Order of two Bloch levels at K in a hexagonal lattice with space group P6₃22

A particle in the infinite continuum has H = −∇² + V, with

V = −C₁ − 0.8 C₂
C₁ = [sin x − sin y − sin(x − y)] sin z
C₂ = [sin(2x − y) − sin(x − 2y) − sin(x + y)] cos z

The coordinates are the phases bᵢ·r of the cell's reciprocal basis, so ∇² = ∂x² + ∂x∂y + ∂y² + 1.5∂z², with energies in units of ħ²b₁²/2m. Reciprocal vectors G = (h, j, l) have integer entries, and |G|² = h² + hj + j² + 1.5l².

At Bloch vectors ±k, with k = (1/3, 1/3, 0), sector A is even under (x, y, z) → (−x, −x + y, −z) and (−y, −x, −z + π). Sector B is even under (−x, −y, z + π), and odd under (−y, −x, −z + π). Bound their lowest levels, E_A and E_B, and Δ = E_B − E_A.

Bounds are rounded outwards (lower ones down, upper ones up), and each term in a sum's upper bound is rounded up. Percentages, and bounds on Δ for this V, come from the printed numbers.

Term by term V ≥ −(1×3 + 0.8×3) = −5.4, and subdividing the cell proves V ≥ v = −2.6.

Sector A has symmetrized waves of kinetic energy 1/3, 4/3, 11/6, …, of which six are needed.

function | kinetic energy t | mean square
f₁ = cos(2x/3 − y/3) + cos(x/3 − 2y/3) + cos(x/3 + y/3) | 1/3 | 3/2
f₂ = [sin(4x/3 − 2y/3) − sin(2x/3 − 4y/3) − sin(2x/3 + 2y/3)] cos z | 17/6 | 3/4
f₃ = [sin(5x/3 − 4y/3) − sin(5x/3 − y/3) + sin(4x/3 − 5y/3) − sin(4x/3 + y/3) − sin(x/3 − 5y/3) + sin(x/3 + 4y/3)] sin z | 23/6 | 3/2
f₄ = [sin(5x/3 − 4y/3) + sin(5x/3 − y/3) − sin(4x/3 − 5y/3) − sin(4x/3 + y/3) − sin(x/3 − 5y/3) − sin(x/3 + 4y/3)] cos z | 23/6 | 3/2
f₅ = [sin(7x/3 − 5y/3) + sin(7x/3 − 2y/3) − sin(5x/3 − 7y/3) − sin(5x/3 + 2y/3) − sin(2x/3 − 7y/3) − sin(2x/3 + 5y/3)] cos z | 35/6 | 3/2
f₆ = [sin(8x/3 − 4y/3) − sin(4x/3 − 8y/3) − sin(4x/3 + 4y/3)] cos z | 41/6 | 3/4

C₁f₁ = −(1/2) f₃
C₂f₁ = (1/2) f₂ + (1/2) f₄ + (1/2) f₅ + (1/2) f₆
Vf₁ = −0.4 f₂ + 0.5 f₃ − 0.4 f₄ − 0.4 f₅ − 0.4 f₆

So f₁ has energy θ = 1/3, and squared couplings (after normalization) w₂ = 0.4²/2 = 0.08, w₃ = 0.5² = 0.25, w₄ = 0.4² = 0.16, w₅ = 0.4² = 0.16 and w₆ = 0.4²/2 = 0.08. W = V − v is nonnegative with mean 2.6 in f₁, so Cauchy–Schwarz gives W ≥ |Wf₁⟩⟨Wf₁|/⟨f₁, Wf₁⟩ (Aronszajn). This rank-one term lifts the lowest level of −∇² + v from −34/15 to at least E, for any E between that and the next level, −19/15, at which Σ w/(t + v − E) ≤ 2.6²/(E + 34/15) − 2.6. At E = −1.27 the left side is 0.08/(451/300) + 0.41/(751/300) + 0.16/(1351/300) + 0.08/(1651/300) ≤ 0.054 + 0.164 + 0.036 + 0.015 = 0.269 and the right is at least 4.182, so E_A ≥ −1.27. V averages 0 in f₃, so f₁ + u f₃ has energy (1/3 + u + (23/6) u²)/(1 + u²), and u = −0.14 gives E_A ≤ 0.27.

Sector B starts at t = 1/3, 4/3, 11/6, …, of which 13 are needed.

function | t | mean square
g₁ = cos(2x/3 − y/3) − cos(x/3 − 2y/3) | 1/3 | 1
g₂ = sin(2x/3 − y/3) sin z − sin(x/3 − 2y/3) sin z | 11/6 | 1/2
g₃ = sin(x/3 + y/3) sin z | 11/6 | 1/4
g₄ = sin(4x/3 − 2y/3) sin z − sin(2x/3 − 4y/3) sin z | 17/6 | 1/2
g₅ = sin(4x/3 − 2y/3) cos z + sin(2x/3 − 4y/3) cos z | 17/6 | 1/2
g₆ = sin(2x/3 + 2y/3) sin z | 17/6 | 1/4
g₇ = sin(5x/3 − y/3) sin z − sin(x/3 − 5y/3) sin z | 23/6 | 1/2
g₈ = sin(5x/3 − y/3) cos z + sin(x/3 − 5y/3) cos z | 23/6 | 1/2
g₉ = sin(5x/3 − 4y/3) sin z − sin(4x/3 − 5y/3) sin z | 23/6 | 1/2
g₁₀ = sin(4x/3 + y/3) cos z − sin(x/3 + 4y/3) cos z | 23/6 | 1/2
g₁₁ = sin(7x/3 − 5y/3) cos z + sin(5x/3 − 7y/3) cos z | 35/6 | 1/2
g₁₂ = sin(5x/3 + 2y/3) cos z − sin(2x/3 + 5y/3) cos z | 35/6 | 1/2
g₁₃ = sin(8x/3 − 4y/3) cos z + sin(4x/3 − 8y/3) cos z | 41/6 | 1/2

C₁g₁ = (1/2) g₂ + g₃ − (1/2) g₄ − g₆ + (1/2) g₇ − (1/2) g₉
C₂g₁ = (1/2) g₅ − (1/2) g₈ + (1/2) g₁₀ − (1/2) g₁₁ − (1/2) g₁₂ + (1/2) g₁₃
Vg₁ = −0.5 g₂ − g₃ + 0.5 g₄ − 0.4 g₅ + g₆ − 0.5 g₇ + 0.4 g₈ + 0.5 g₉ − 0.4 g₁₀ + 0.4 g₁₁ + 0.4 g₁₂ − 0.4 g₁₃

Here θ = 1/3, and w₂ = 0.5²/2 = 0.125, w₃ = 1²/4 = 0.25, w₄ = 0.5²/2 = 0.125, w₅ = 0.4²/2 = 0.08, w₆ = 1²/4 = 0.25, w₇ = 0.5²/2 = 0.125, w₈ = 0.4²/2 = 0.08, w₉ = 0.5²/2 = 0.125, w₁₀ = 0.4²/2 = 0.08, w₁₁ = 0.4²/2 = 0.08, w₁₂ = 0.4²/2 = 0.08 and w₁₃ = 0.4²/2 = 0.08. Now W has mean 2.6, and E = −1.27 lies between −34/15 and −19/15. The sum is 0.375/(151/300) + 0.455/(451/300) + 0.41/(751/300) + 0.16/(1351/300) + 0.08/(1651/300) ≤ 0.746 + 0.303 + 0.164 + 0.036 + 0.015 = 1.264, against 2.6²/(299/300) − 2.6 ≥ 4.182, so E_B ≥ −1.27. V averages 0 in g₃, so g₁ + u g₃ has energy (1/3 − 0.5 u + (11/24) u²)/(1 + 0.25 u²), and u = 0.61 gives E_B ≤ 0.19.

So far −1.54 ≤ Δ ≤ 1.46, which leaves the order open. Now let P project on a sector's n functions of least kinetic energy, listed above or not. Ritz's upper bound ignores the rest. Schur's lower bound keeps the couplings to them, but lowers V to −2.6 among them. Aronszajn's lowers W = V + 2.6 ≥ 0 to WP(PWP)⁻¹PW, and also bounds the second level, which Temple's inequality needs.

sector | n | Ritz (upper) | Schur | Aronszajn | Temple | (upper − best lower)/splitting | time
A | 1 | 0.34 | −1.27 | −1.27 | no bound | 463% | 4 ms
A | 3 | 0.34 | −0.35 | −0.29 | no bound | 181% | 4 ms
A | 7 | 0.175 | 0.097 | 0.100 | −0.218 | 22% | 4 ms
A | 17 | 0.1341 | 0.1286 | 0.1289 | 0.0789 | 1.5% | 5 ms
A | 38 | 0.13038 | 0.12981 | 0.12982 | 0.12148 | 0.16% | 8 ms
A | 84 | 0.1299101 | 0.1299070 | 0.1299070 | 0.1298189 | 0.00089% | 18 ms
B | 1 | 0.34 | −1.27 | −1.27 | no bound | 463% | 4 ms
B | 5 | 0.08 | −0.69 | −0.54 | no bound | 178% | 5 ms
B | 11 | −0.07 | −0.38 | −0.34 | −1.37 | 78% | 5 ms
B | 27 | −0.183 | −0.236 | −0.231 | −0.471 | 14% | 8 ms
B | 67 | −0.2155 | −0.2183 | −0.2182 | −0.2449 | 0.78% | 18 ms
B | 155 | −0.217627 | −0.217696 | −0.217695 | −0.218902 | 0.020% | 66 ms
B | 240 | −0.2176837 | −0.2176871 | −0.2176871 | −0.2177722 | 0.00098% | 0.2 s

Hence −0.3475972 ≤ Δ ≤ −0.3475907, and B is lower. Among all the levels at this k (uncertified), E_A is band 3 and E_B is shared by bands 1 and 2.

First-order perturbation theory gives Δ = 0, missing the splitting. Second order gives 1/3 − 0.08/2.5 − 0.41/3.5 − 0.16/5.5 − 0.08/6.5 ≈ 0.1428 for A, which is provably too high, by about 3.7% of |Δ|. For B it gives 1/3 − 0.375/1.5 − 0.455/2.5 − 0.41/3.5 − 0.16/5.5 − 0.08/6.5 ≈ −0.2572, which is provably too low, by about 11% of |Δ|.

With λV in place of V, the two unrounded second-order sums predict Δ ≈ −0.4 λ².

λ | predicted | certified Δ
−1 | −0.400 | [−0.348, −0.347]
0.25 | −0.0250 | [−0.0248, −0.0247]
0.5 | −0.100 | [−0.0967, −0.0966]
1 | −0.400 | [−0.348, −0.347]
2 | −1.60 | [−0.972, −0.971]
4 | −6.40 | [−2.05, −2.03]